Jaynes–Cummings–Hubbard model on the rhombic chain at filling 2

Each site of the infinite rhombic chain (each hub A is linked to the next through two B sites in parallel) holds any number of photons a, and one two-level atom with lowering operator σ, so that n = a†a + σ†σ counts excitations. An A site (1/3 of all) has 4 neighbours, and a B site has 2 neighbours.
H = −Σ_⟨ij⟩ K_ij + Σ u_i, with K_ij = a_i†a_j + h.c. and u = −40σ†σ − 40(a†σ + σ†a).
Bound e, the lowest energy per site at mean density ⟨n⟩ = 2.

Bounds and percentage ranges are rounded outwards (lower ends down, upper ends up), and the tail's coefficients down. Gaps and other percentages come from the printed numbers.

Anderson's bound writes H as a sum of overlapping cluster Hamiltonians h, each at least its lowest level. A chemical potential handles the density: replacing u by v = u + 15.7n shifts e by 31.4. Each h conserves N = Σ n, so small N can be diagonalized (levels at or near the minimum are rounded down, to certified floors). For the tail of large N, h is bounded by a sum of one-site floors, since ±K_ij ≤ n_i + n_j, and a tangent to the lower polariton, −20 − √(400 + 1600n), gives u ≥ −2205/34 − (160/17)n.
A bond, from A to B, has h = −K₁₂ + ¼v₁ + ½v₂. For N = 0…7 the lowest levels are 0, −24.523, −36.808, −37.909, −38.4055, −38.404, −38.036, −37.388, and none is below −36.518 from there to N = 18. For whole n the floor is (389/680)n − 16.214 ≥ 0.56n − 16.214 on A and (729/340)n − 2205/68 ≥ 0.56n − 2205/68 on B, so h ≥ 0.56N − 48.641, which is at least −38.001 from N = 19 on. So e ≥ −31.4 + 4/3 × (−38.4055) ≥ −82.608.

Trial states bound e from above. The best Gutzwiller product of one-site states that was found has probabilities P(0), P(1), … ≈ <0.001, 0.196, 0.450, 0.270, 0.072, 0.011, 0.001, <0.001, … with |⟨a⟩| = 1.19 and |⟨σ⟩| = 0.38 on A, and <0.001, 0.323, 0.503, 0.154, 0.019, 0.001, <0.001, … with |⟨a⟩| = 0.99 and |⟨σ⟩| = 0.34 on B. From its unrounded amplitudes, on-site energy −79.004 and hopping −3.158 give e ≤ −82.162. Products of clusters of 2 and 1 sites, holding 1/4 of the bonds, give −82.176. Matrix-product states of bond dimension 2, 4, 8 and 12 give −82.234, −82.253, −82.254 and −82.255.

In the table, a cluster's bonds first have equal weights within a class, each with its share of its ends. Then each u, n and bond gets its own weight. The chemical potential is optimized for every entry. Sectors up to the listed N are certified one by one, on symmetric states, which hold the lowest level by Perron–Frobenius. Gaps from the reweighted bounds to −82.255 are relative to T = 3.18, the size of the hopping energy in the matrix-product state.
clusters | sites | N ≤ | states in the largest sector | e ≥ (equal) | e ≥ (reweighted) | gap | seconds
bonds | 2 | 18 | 72 | −82.608 | −82.608 | 11% | 0.2
pairs of adjacent bonds | 3, 3 | 36 | 2629 | −82.456 | −82.421 | 5.2% | 6
4-rings | 4 | 38 | 38096 | −82.376 | −82.376 | 3.8% | 18

At the optimum the 4-site cluster has N = 8 and 9 with weights 0.77 and 0.23. Thus −82.376 ≤ e ≤ −82.255, and the Gutzwiller bound is too high by 2.9% to 6.8% of T.

With the hopping scaled by s, using reweighted bonds:
s | e ≥ | Gutzwiller e ≤
1/4 | −80.341 | −80.086
1/2 | −81.017 | −80.664
3/4 | −81.792 | −81.388
5/4 | −83.444 | −82.962
3/2 | −84.294 | −83.778
2 | −86.021 | −85.439
As e is concave in s, the true hopping energy at s = 1 is at least (−86.021 + 82.255)/1 = −3.766 and at most (−82.255 + 80.341)/0.75 = −2.552.